Ground state of a quantum tree with seven Dirichlet ends

The wires are AB, AD, BC, CE, CF, EG, EH, HI, AO, BO, DO, DO, FO, FO, HO of length 1. On each, the Hamiltonian is −d²/dx². At an end marked O, ψ = 0. At the vertices A to I, ψ is continuous and its outgoing slopes add up to zero. Bound the lowest level λ₁.

Bounds are rounded outwards (lower ones down, upper ones up), and the tabulated energies are rounded up. Gaps come from the printed bounds.

The total length is 15, and cutting EG or HI would isolate a part from O, so rearrangement onto an interval with one free end gives λ₁ ≥ π²/900 ≥ 0.0109.

The torsion function w solves −w″ = 1. Its vertex values, named after the vertices, obey Σ(own − neighbour's)/ℓ = Σℓ/2, summed over a vertex's wires, of lengths ℓ:

6A − 2B − 2D = 3
−2A + 6B − 2C = 3
−2B + 6C − 2E − 2F = 3
−2A + 6D = 3
−2C + 6E − 2G − 2H = 3
−2C + 6F = 3
−2E + 2G = 1
−2E + 6H − 2I = 3
−2H + 2I = 1

So (A, B, C, D, E, F, G, H, I) = (3, 4, 6, 2, 8, 3, 9, 6, 7)/2.

wire | ℓ | w, with x from the first end | maximum | ∫w | ∫w²
AB | 1 | 3/2 + x − x²/2 | 2 at B | 11/6 | 3.38
AD | 1 | 3/2 − x²/2 | 3/2 at A | 4/3 | 1.80
BC | 1 | 2 + 3x/2 − x²/2 | 3 at C | 31/12 | 6.76
CE | 1 | 3 + 3x/2 − x²/2 | 4 at E | 43/12 | 12.93
CF | 1 | 3 − x − x²/2 | 3 at C | 7/3 | 5.63
EG | 1 | 4 + x − x²/2 | 9/2 at G | 13/3 | 18.80
EH | 1 | 4 − x/2 − x²/2 | 4 at E | 43/12 | 12.93
HI | 1 | 3 + x − x²/2 | 7/2 at I | 10/3 | 11.13
AO | 1 | 3/2 − x − x²/2 | 3/2 at A | 5/6 | 0.88
BO | 1 | 2 − 3x/2 − x²/2 | 2 at B | 13/12 | 1.51
DO | 1 | 1 − x/2 − x²/2 | 1 at D | 7/12 | 0.43
DO | 1 | 1 − x/2 − x²/2 | 1 at D | 7/12 | 0.43
FO | 1 | 3/2 − x − x²/2 | 3/2 at F | 5/6 | 0.88
FO | 1 | 3/2 − x − x²/2 | 3/2 at F | 5/6 | 0.88
HO | 1 | 3 − 5x/2 − x²/2 | 3 at H | 19/12 | 3.26

For a positive function, the least value of −w″/w is a lower bound (Barta), so λ₁ ≥ 1/max w ≥ 0.2222. As a trial state, w gives λ₁ ≤ ∫w/∫w² ≈ 29.25/81.63, at most 0.3584.

Grounding one more vertex (ψ = 0 there) gives a lowest level of at most λ₂. The new torsion function peaks at 43/10 for A, 23/6 for B, 5/2 for C, 4.449 for D, 3/2 for E, 3.988 for F, 53/22 for G, 2.580 for H and 3.551 for I. With E grounded it has A = 5/4, B = 4/3, C = 5/4, D = 11/12, F = 11/12, G = 1/2, H = 1, I = 3/2 and peaks at I, so Barta gives λ₂ ≥ 0.666.

With more digits, the energy of w is 29.250/81.625 ≈ 0.358346, and its variance is 15/81.625 − 0.358346² ≈ 0.05536. Temple's bound is 0.358346 − 0.05536/(0.666 − 0.358346), so λ₁ ≥ 0.1784, no better than Barta's 0.2222. Each further step solves −v″ = w and replaces w by v. The table gives its energy and variance, and Temple's bound both with λ₂ ≥ 0.666 and with λ₂ ≥ 0.912, which an exact count of levels proves.

step | upper | variance | lower, with 0.666 | with 0.912 | smaller gap/upper | time so far
1 | 0.35835 | 0.05536 | 0.1784 | 0.2583 | 28% | <1 ms
2 | 0.32388 | 0.00246 | 0.3166 | 0.3196 | 1.3% | 2 ms
3 | 0.320776 | 0.000241 | 0.32007 | 0.32036 | 0.13% | 4 ms
4 | 0.320447 | 2.63×10⁻⁵ | 0.320370 | 0.320402 | 0.014% | 6 ms